Two atoms in a one-dimensional trap with a point barrier

Atoms A and B of masses 1 and 2 move on a continuous line, each in a harmonic trap with ħ = ω = 1, at whose centre sits a fixed point barrier C. Pairs repel by gδ(x − x′), with g(AB) = 3, g(AC) = 3 and g(BC) = 2. E is the lowest level of odd parity.

Bounds are rounded outwards (lower ones down, upper ones up). Gaps come from the printed numbers.

In mass-scaled coordinates this is a plane oscillator, where a pair of reduced mass μ makes a δ line of strength γ = g√μ: 3√(2/3) = 2.4495 for AB, 3√1 = 3.0000 for AC and 2√2 = 2.8284 for BC. Each ordering fills a wedge of angle φ, with cos²φ = (2/3) × 1/1² = 2/3 (35.264°) for BAC, cos²φ = (2/3) × 2/2² = 1/3 (54.736°) for ABC and φ = 90° for ACB. Free levels are 2, 2, 4, 4, 4, 4, 6, 6, …, and hard cores on all three pairs give 1 + 180°/90.000° in ACB, so 2 ≤ E ≤ 3.

In the free states with (1, 0) and (0, 1) quanta along and across AB, √π V = 2.4495 × [[1, 0], [0, 0]] + 3.0000 × [[2/3, 0.4714], [0.4714, 1/3]] + 2.8284 × [[1/3, −0.4714], [−0.4714, 2/3]] ≈ [[5.392, 0.081], [0.081, 2.886]], with eigenvalues 2.883 and 5.395, so first order estimates 2 + 2.883/√π = 3.627, beyond even the hard-core value.

Weinstein weakens each line by letting it act on only n Hermite modes. With G their free resolvent, each negative eigenvalue of 1/γ + G(ε) is a level lifted above ε. Take ε = 2.68 and the mode x exp(−x²/2), which leaves 1.18 for the motion across. On one line G = Γ(−0.34)/2Γ(0.16) = −0.34572. Between lines whose directions differ by θ, √π G = Σⱼ C(2j, j) 4⁻ʲ cos²ʲ⁻¹θ (cos²θ − 2j sin²θ)/(2j + 2 − ε):
AB and AC, θ = 35.264°: √(2/3) × [−1/0.68 − (1/6)/3.32 − (5/27)/5.32 − (35/216)/7.32 + …], so the whole series gives G = −0.74426
AB and BC, θ = 54.736°: √(1/3) × [−1/0.68 − (1/2)/1.32 − (7/24)/3.32 − (55/432)/5.32 − (175/3456)/7.32 + …], so G = −0.64204
AC and BC, θ = 180° − 90.000°: G = 0 at a right angle.
On AB, AC and BC, 1/γ + G = [[0.40825 − 0.34572, −0.74426, −0.64204], [−0.74426, 0.33333 − 0.34572, 0], [−0.64204, 0, 0.35355 − 0.34572]], with eigenvalues −0.954, −0.00079 and 1.01. Of two free levels under 2.68, none can stay, so E ≥ 2.68. At 2.73, [[0.130, −0.699, −0.615], [−0.699, 0.055, 0], [−0.615, 0, 0.075]] lifts one of two, too few.

Rayleigh–Ritz with polynomials in each wedge's polar coordinates gives upper bounds. Gaps are relative to the shift from 2, about 0.681.
n | trial functions | lower | upper | gap | time
1 | 6 | 2.68 | 2.85 | 25% | 70 ms
2 | 18 | 2.6806 | 2.6852 | 0.68% | 80 ms
4 | 60 | 2.6806162 | 2.6806240 | 0.0011% | 0.11 s
8 | 126 | 2.68061902 | 2.68061984 | 0.00012% | 0.15 s
So 2.68061902 ≤ E ≤ 2.68061984. Eight modes give 2.674 without AB (whose trial ⟨V⟩ is 4×10⁻⁵), 2.261 without AC (whose trial ⟨V⟩ is 0.101) and 2.127 without BC (whose trial ⟨V⟩ is 0.144).

The same methods enclose the other low levels of this symmetry.
level | free | bounds (lower at n = 8) | all cores hard
second | 2 | [3.516285, 3.516361] | 1 + 180°/54.736° ≈ 4.289 in ABC
third | 4 | [4.591171, 4.591174] | 3 + 180°/90.000° ≈ 5.000 in ACB
fourth | 4 | [4.634000, 4.634004] | 1 + 360°/90.000° ≈ 5.000 in ACB
fifth | 4 | [5.046798, 5.046811] | 1 + 180°/35.264° ≈ 6.104 in BAC
sixth | 4 | [5.42693, 5.42726] | 3 + 180°/54.736° ≈ 6.289 in ABC

Scaling all couplings:
g(AB), g(AC), g(BC) | lower at n = 16 | upper
0.3, 0.3, 0.2 | 2.1457339 | 2.1457340
1.5, 1.5, 1 | 2.4938182 | 2.4938184
6, 6, 4 | 2.8215189 | 2.8215192
30, 30, 20 | 2.9617323 | 2.9617325